Moments of a positive wave function for a sextic potential in two dimensions

(a) A particle in two dimensions has H = −∇² + V with V = 4r⁶ + 2r⁴ − 10r² (ħ²/2m = 1). E₀ is its lowest energy with angular momentum ℓ = 1. Enclose E₀ by the method of Handy and Bessis, with no trial state.
(b) As in (a), with V = 4r⁶ + 8r⁴ − 10r².

Bounds are rounded outwards (lower ones down, upper ones up). Gaps and percentages come from the rounded numbers as printed.

(a) Writing ψ = re^(iθ)f(r) makes f a radial function in 4 dimensions, with ∇²f = f″ + 3f′/r and weight r³.

The lowest eigenfunction f is positive, so μₙ = (r²ⁿ e^(−r⁴/2 − r²/4), f) are moments of a positive measure; set μ₀ = 1. Moving H onto the test function gives Eμₙ = (H(r²ⁿ e^(−r⁴/2 − r²/4)), f), which fixes each next moment.

Eμ₀ = 2μ₀ + 7μ₁/4 gives μ₁ = (4E − 8)/7. Now μ₁ ≥ 0, that is E ≥ 2.

Eμ₁ = −8μ₀ + 4μ₁ + 39μ₂/4 gives μ₂ = (16E² − 96E + 352)/273. By Cauchy–Schwarz, μ₀μ₂ − μ₁² ≥ 0, that is −16E² + 57E − 1 ≥ 0. Its real zeros are near 0.0176 and 3.5449. It is negative for E ≥ 3.55, so E₀ < 3.55.

Eμ₂ = −24μ₁ + 6μ₂ + 71μ₃/4 gives μ₃ = (64E³ − 768E² + 18688E − 38400)/19383. By Cauchy–Schwarz, μ₁μ₃ − μ₂² ≥ 0, that is −16E⁴ + 153E³ + 3322E² − 13716E + 6218 ≥ 0. Its real zeros are near −12.6, 0.520, 3.2312 and 18.4. It is negative on [2, 3.23], so E₀ > 3.23.

Eμ₃ = −48μ₂ + 8μ₃ + 103μ₄/4 gives μ₄ = (256E⁴ − 5120E³ + 317440E² − 2060288E + 6027264)/1996449. By Cauchy–Schwarz, μ₂μ₄ − μ₃² ≥ 0, that is −16E⁶ + 313E⁵ + 11569E⁴ − 142732E³ − 1614220E² + 6745240E − 152136 ≥ 0. Its real zeros are near −21.4, −10.7, 0.0227, 3.42412, 17.5 and 30.6. It is negative on [3.425, 3.55], so E₀ < 3.425.

So 3.230 ≤ E₀ ≤ 3.425, a gap of 2.4% of the height above the bottom of the well (8.03). Numerically (uncertified) E₀ ≈ 3.3426. On the same scale the lower bounds 2.000 and 3.230 miss it by 17% and 1.4%, and the upper bounds 3.550 and 3.425 by 2.6% and 1.0%.

(b) The lowest eigenfunction f is positive, so μₙ = (r²ⁿ e^(−r⁴/2 − r²), f) are moments of a positive measure; set μ₀ = 1. Moving H onto the test function gives Eμₙ = (H(r²ⁿ e^(−r⁴/2 − r²)), f), which fixes each next moment.

Eμ₀ = 8μ₀ − 2μ₁ gives μ₁ = (8 − E)/2. Now μ₁ ≥ 0, that is E ≤ 8.

Eμ₁ = −8μ₀ + 16μ₁ + 6μ₂ gives μ₂ = (−E² + 24E − 112)/12. By Cauchy–Schwarz, μ₀μ₂ − μ₁² ≥ 0, that is −E² + 18E − 76 ≥ 0. Its real zeros are near 6.76393 and 11.2. It is negative for E ≤ 6.763, so E₀ > 6.763.

Eμ₂ = −24μ₁ + 24μ₂ + 14μ₃ gives μ₃ = (−E³ + 48E² − 832E + 3840)/168. By Cauchy–Schwarz, μ₁μ₃ − μ₂² ≥ 0, that is −E⁴ + 42E³ − 488E² + 1536E + 1088 ≥ 0. Its real zeros are near −0.591, 6.86784, 10.7 and 25.0. It is negative on [6.868, 8], so E₀ < 6.868.

Eμ₃ = −48μ₂ + 32μ₃ + 22μ₄ gives μ₄ = (−E⁴ + 80E³ − 3040E² + 46592E − 198144)/3696. By Cauchy–Schwarz, μ₂μ₄ − μ₃² ≥ 0, that is −E⁶ + 82E⁵ − 2036E⁴ + 15872E³ − 17920E² + 117760E − 1714176 ≥ 0. Its real zeros are near 6.837114, 11.5, 25.2 and 43.1. It is negative on [6.763, 6.8371], so E₀ > 6.8371.

So 6.8371 ≤ E₀ ≤ 6.8680, a gap of 0.33% of the height above the bottom of the well (9.36). Numerically (uncertified) E₀ ≈ 6.84524. On the same scale the lower bounds 6.7630 and 6.8371 miss it by 0.88% and 0.087%, and the upper bounds 8.0000 and 6.8680 by 12% and 0.24%.